Two protons and two neutrons in the 0f7/2 shell with a schematic force: bounds on the lowest I = 0, T = 0 level

Two protons and two neutrons occupy one j = 7/2 orbit, a finite basis of 16 states. In MeV,
H = n₀ − 3 n₁ + 2 n₂ − n₃ − 3 n₄ + n₅ + 3 n₆ − 2 n₇,
where n_J counts the pairs of angular momentum J = 0, …, 7 (isospin 1 for even J, 0 for odd). Bound E, the lowest of the three levels with total spin I = 0 and isospin T = 0.

Bounds are rounded outwards (lower ones down, upper ones up), and the certificate's collected terms down. Gaps and percentages come from the printed numbers.

⟨H⟩ depends only on the mean n_J ≥ 0, so minimizing it under any conditions that every state obeys bounds E from below. There are 4·3/2 = 6 pairs, so E ≥ 6·(−3) = −18. Written as a sum over pairs, T² fixes Y = n₀ + n₂ + n₄ + n₆ at T(T + 1)/2 + 3·4·2/8 = 3. Likewise I² fixes X = 2 n₁ + 6 n₂ + 12 n₃ + 20 n₄ + 30 n₅ + 42 n₆ + 56 n₇ at I(I + 1) + 4·2·j(j + 1) = 126. These sum rules give −16.89, at n₁ = 17/9, n₄ = 3 and n₇ = 10/9.

The square of the rank-k multipole operator (k = 2, …, 7) can't be negative. Recoupled into pairs, it is G_k = 4 + 2 Σ R_k(J) n_J ≥ 0, with R_k(J) = −8(−1)^J{7/2 7/2 J; 7/2 7/2 k} (a 6j symbol). The isovector one (k ≥ 1) is G′_k = 12 + 2 (Σ_(J even) − 3 Σ_(J odd)) R_k(J) n_J ≥ 0. The SO(5) quasi-spin Casimir gives n₀ = [(4 − v)(18 − v)/4 + t(t + 1)]/8 at seniority v and reduced isospin t. State counting allows (v, t) = (0, 0) and (4, 0), with n₀ = 9/4 and 0, so n₀ ≤ 9/4.

Of these 14 inequalities the minimum violates one. Each step imposes the violated one that raises the bound most.
1. G′₂ = 12 + (210 n₀ − 510 n₁ + 98 n₂ − 30 n₃ − 70 n₄ + 330 n₅ − 70 n₆ − 294 n₇)/105 is −16/7 there. Imposing G′₂ ≥ 0 gives E ≥ −15.90, at n₁ = 13/9, n₃ = 6/11, n₄ = 3 and n₇ = 100/99.
Now all 14 hold. For a certificate, subtract the conditions with rounded multipliers, collect terms, and give all 6 pairs the lowest coefficient:
H ≥ H − 0.433 G′₂ + 1.85 (Y − 3) − 0.00202 (X − 126)
≥ −10.492 + 1.984 n₀ − 0.901 n₁ + 3.433 n₂ − 0.901 n₃ − 0.902 n₄ − 0.422 n₅ + 5.053 n₆ − 0.901 n₇
≥ −10.492 − 6·0.902 ≥ −15.91. The unrounded certificate, which isn't printed, proves the stronger −15.90.
Leaving out one group at a time, the linear program falls to −16.89 without the G′_k, and can spare seniority, the even-rank G_k or the odd-rank G_k.

Trial states in this sector bound E from above. The one of seniority 0, with n_J ≈ 2.25, 0.25, 0.14, 0.58, 0.25, 0.92, 0.36, 1.25, gives E ≤ −0.05. One of greatest G₂, with n_J ≈ 1.50, 0.83, 1.41, 0.16, 0.09, 0.01, 0.001, 2.00, gives E ≤ −2.56. The best I = 0, T = 0 vector in 72 determinants (80 ms), with n_J ≈ 0.56, 0.82, 0.09, 0.77, 1.86, 0.83, 0.49, 0.57, gives E ≤ −6.91. The best vector's excess of 9.00 MeV over −15.91 comes from the certificate's terms (multiplier times value in the unrounded state), led by 0.433·8.46 for G′₂ (41%), 5.955·0.488 for n₆ (32%), 2.886·0.561 for n₀ (18%), 0.48·0.835 for n₅ (4%) and 4.335·0.0911 for n₂ (4%). The other 1% is rounding.

For O of the form a†a†a† (T1) or a†a†a (T2), the three-body terms of O†O + OO† ≥ 0 cancel, which leaves 37 matrix conditions on the n_J, of size ≤ 8. Step 1 violates seven, above all T2 at rank 5/2 and isospin 3/2. That one implies 118 n₀ − 77 n₁ + 86 n₂ + 13 n₃ + 20 n₄ + 120 n₅ + 35 n₆ − 44 n₇ ≥ 0, where step 1 has −89, and this cut alone gives −14.29. With all 37, a minimum (uncertified) has n_J ≈ 0.00, 1.33, 0.00, 0.22, 3.00, 0.78, 0.00, 0.67.
conditions | E ≥ | gap | time
sum rules | −16.89 | 154% | <1 ms
linear program | −15.90 | 139% | 2 ms
+ T1 | −15.90 | 139% | 30 ms
+ T2 | −13.78 | 106% | 60 ms
Gaps to the upper bound are shares of the 6.46 MeV of binding below −0.45, the mean energy of all T = 0 states. So −13.78 ≤ E ≤ −6.91 MeV, with the lower bound from the T2 row, whose own certificate isn't printed.

For 4 nucleons and I = 0, each isospin has its own value of Y, and so its own two lower bounds and upper bound:
T | levels | linear program | + T1, T2 | E ≤
0 | 3 | −15.90 | −13.78 | −6.91
2 | 1 | 5.16 | 5.16 | 5.17
This proves that T = 0 lies lowest, by at least 12.07 MeV.